Dicke model of 10 qubits

N = 10 qubits with Pauli matrices X, Y, Z couple to an untruncated mode through q = a + a† and y = ΣXᵢ/√N. In units of a's quantum,
H = a†a + ΣZᵢ + qy.
Enclose the ground energy E over all spin sectors, and ⟨q²⟩.

Bounds are rounded outwards (lower ones down, upper ones up), and product states' energies are rounded up. Gaps come from the printed numbers.

With |A|² = A†A, a†a = |a − a†|²/4 + q²/4 − 1/2, so the commuting coordinates x = (q, y) have the potential xᵀKx/4, with K = [1, 2; 2, 0]. The qubits' splitting is Δ = 2. If their total spin were an oscillator (Holstein–Primakoff), the squared frequencies would be the eigenvalues of diag(1, 2)(K + diag(0, 2)), so z² − 5z − 4 = 0 and z ≈ −0.702, 5.70. A negative root means that ⟨X⟩ = 0 is unstable at large N, so there is no estimate. A product state with ⟨X⟩ = 0.866, and each mode in its best Gaussian state, gives E ≤ −12.4999. Ritz's method on 891 permutation-symmetric states about ⟨X⟩ = 0 gives E ≤ −12.5577, a gain of C ≈ 0.0578.

From below, subtract |A|²/4 for one operator A on each mode and each qubit, as if the ground state were a Gaussian in x.
For a: A = (a − a†) + 0.69q + 1.35y. Its commutator leaves (0.69 − 1)/2 = −0.155.
For a qubit: A = −icY + 2.01(X − y/√10) + (0.72q + 1.48y)/√10. Its own X has the weight 2.01 + (1.48 − 2.01)/10 = 1.957, so c = 2/1.957 ≈ 1.02197 makes the commutator supply Z. In the sum over the group, Σ(X − y/√N)² = N − y² and its cross terms cancel, so the group costs 10(c² + 2.01²)/4 ≤ 12.7114.
Let W's rows be the linear forms in x that end each A. What is left of K is
K + diag(0, 2.01²) − WᵀW = [0.0055, 0.0029; 0.0029, 0.0272].
That is positive semidefinite, with the nonzero pivots 0.0055, 0.026, so E ≥ −0.155 − 12.7114 = −12.8664.

With more digits, and with parts of W left out:
restriction | lower bound | gap/C | time
no x in the mode's A (adiabatic) | −13.001 | 7.7 | 10 ms
W diagonal | −13.561 | 17 | 9 ms
no q in the qubits' A | −13.070 | 8.9 | 9 ms
no y in the mode's A | −12.992 | 7.5 | 9 ms
no restriction | −12.7945 | 4.1 | 10 ms

Re-optimized squares give H + 0.05q² ≥ −11.6186 and H − 0.05q² ≥ −14.804. Subtracting E ≤ −12.5577 and dividing shows 18.782 ≤ ⟨q²⟩ ≤ 44.926 in the ground state, where a's vacuum has 1.

With one thing changed, and C taken afresh in each row:
change | product state's ⟨X⟩ | its energy | oscillator estimate | E | gap/C
mode–qubit couplings × 0.25 | 0 | −10.000000 | −10.021685 | [−10.021649, −10.021625] | 0.0011
× 0.5 | 0 | −10.00000 | −10.10103 | [−10.09997, −10.09917] | 0.0081
× 0.75 | 0.458 | −10.069 | unstable | [−10.404, −10.349] | 0.20
× 1.5 | 0.975 | −23.611 | unstable | [−23.797, −23.622] | 16
× 2 | 0.992 | −40.6249 | unstable | [−40.7456, −40.6287] | 31
each N × 4 | 0.866 | −49.999 | unstable | [−50.294, −50.054] | 4.4
each N × 20 | 0.866 | −249.999 | unstable | [−250.294, −250.054] | 4.4